How low can the energy of BiH₃ go?

86 nonrelativistic electrons move in the continuum among 4 fixed point nuclei: one of charge 83 and three of charge 1. All Coulomb terms are included. E is the infimum of the ground-state energy, in hartrees, over all positions of the nuclei. Bound it by hand.

Final and intermediate bounds are rounded outwards (lower ones down, upper ones up) unless marked ≈, with the constant K rounded down. Gaps come from the printed bounds.

1. The united atom. Drop every repulsion, and give a nucleus of charge Z the share Z/86 of the kinetic energy. The Hamiltonian becomes an average of bare atoms of charge 86, whose shells fill as 2, 8, 18, 32, 26:
E ≥ −3698·(2 + 8/4 + 18/9 + 32/16 + 26/25) ≥ −33430.

2. The nearest nucleus. The potential is linear in each nuclear charge, so at worst each is 0 or 83. By Baxter's inequality the whole potential energy is at least −Σ 167/dᵢ, where dᵢ is electron i's distance from the nearest nucleus. The kinetic energy at density ρ is at least K∫ρ^(5/3) (Lieb–Thirring), with K = 2.23 (Frank, Hundertmark, Jex and Nam), and Kρ^(5/3) − Wρ ≥ −cW₊^(5/2) with c = 0.4(0.6/K)^(3/2). Here c ≤ 0.0559. For W = 167/d − 167/0.09, ∫W₊^(5/2) ≤ 4·(5π²/4)·167^(5/2)·√0.09 ≤ 5336000, so
E ≥ −0.0559·5336000 − 86·167/0.09 ≥ −457870.

3. Teller's theorem. By Lieb and Oxford, Σ 1/rᵢⱼ averages at least the Hartree energy D less 1.68∫ρ^(4/3). Since 1.68ρ^(4/3) ≤ 0.06ρ^(5/3) + 0.84²ρ/0.06, that costs 0.84²·86/0.06 ≤ 1012 and leaves K = 2.17, with c ≤ 0.0582. What remains is a Thomas–Fermi functional, in which atoms never bind, so each nucleus can be treated alone. The tangent to D at a cloud that screens Z/r to W = Z/(r(1 + ar)²) costs 0.4Z²a, and ∫W^(5/2) = (35π²/32)Z^(5/2)/√a.
Bi, with a = 3.7: 0.4·83²·3.7 + 0.0582·(35π²/32)·83^(5/2)/√3.7 ≤ 30700
H, with a = 0.85: 0.4·1²·0.85 + 0.0582·(35π²/32)·1^(5/2)/√0.85 ≤ 1.022
So E ≥ −30700 − 3·1.022 − 1012 ≥ −31720.

4. Separate atoms as the trial state. For this bound, take the filling 1s² 2p⁶ 2s² 3d¹⁰ 3s² 3p⁶ 4f¹⁴ 4s² 4p⁶ 4d¹⁰ 5g¹⁸ 5s² 5p³, which needn't be the atom's own. Average over determinants and drop exchange. By Newton's theorem each pair repels by at most ⟨1/r⟩ of its later member, so each subshell sees a point charge Z* and can be hydrogenic. Within a nodeless one there is a further factor 1 − C(4n, 2n)/16ⁿ, at most 5/8 for 1s, 0.73 for 2p, 0.78 for 3d, 0.81 for 4f and 0.83 for 5g. Some combination of hydrogenic 2p, 3p, 4p and 5p is orthogonal to the 2p, 3p and 4p already chosen, and serves as 5p with energy at most −Z*²/50; likewise for 2s, 3s, 3p, 4s, 4p, 4d and 5s.
Bi 1s²: Z* = 83 − 5/16 = 82.6875, energy −2·82.6875²/2 ≤ −6837
Bi 2p⁶: Z* = 83 − 2 − 2.5·0.73 = 79.175, energy −6·79.175²/8 ≤ −4701
Bi 2s²: Z* = 83 − 8 − 0.5 = 74.5, energy −2·74.5²/8 ≤ −1387
Bi 3d¹⁰: Z* = 83 − 10 − 4.5·0.78 = 69.49, energy −10·69.49²/18 ≤ −2682
Bi 3s²: Z* = 83 − 20 − 0.5 = 62.5, energy −2·62.5²/18 ≤ −434
Bi 3p⁶: Z* = 83 − 22 − 2.5 = 58.5, energy −6·58.5²/18 ≤ −1140
Bi 4f¹⁴: Z* = 83 − 28 − 6.5·0.81 = 49.735, energy −14·49.735²/32 ≤ −1082
Bi 4s²: Z* = 83 − 42 − 0.5 = 40.5, energy −2·40.5²/32 ≤ −102
Bi 4p⁶: Z* = 83 − 44 − 2.5 = 36.5, energy −6·36.5²/32 ≤ −249
Bi 4d¹⁰: Z* = 83 − 50 − 4.5 = 28.5, energy −10·28.5²/32 ≤ −253
Bi 5g¹⁸: Z* = 83 − 60 − 8.5·0.83 = 15.945, energy −18·15.945²/50 ≤ −91
Bi 5s²: Z* = 83 − 78 − 0.5 = 4.5, energy −2·4.5²/50 = −0.81
Bi 5p³: Z* = 83 − 80 − 1 = 2, energy −3·2²/50 = −0.24
A hydrogen atom has −1/2.
Adding the atoms, E ≤ −18959.05 − 3·1/2 ≤ −18960.

Result: −31720 ≤ E ≤ −18960. Relative to the trial state's total binding, 18960, the gaps are 76.3% (united atom), 2315% (Baxter and Lieb–Thirring) and 67.3% (Teller). Step 1 isn't extensive: for 7 copies of BiH₃ the united atom gives −181202·(2 + 8/4 + 18/9 + 32/16 + 50/25 + 72/36 + 98/49 + 128/64 + 162/81 + 32/100) ≈ −3320000, below step 2's −3205090.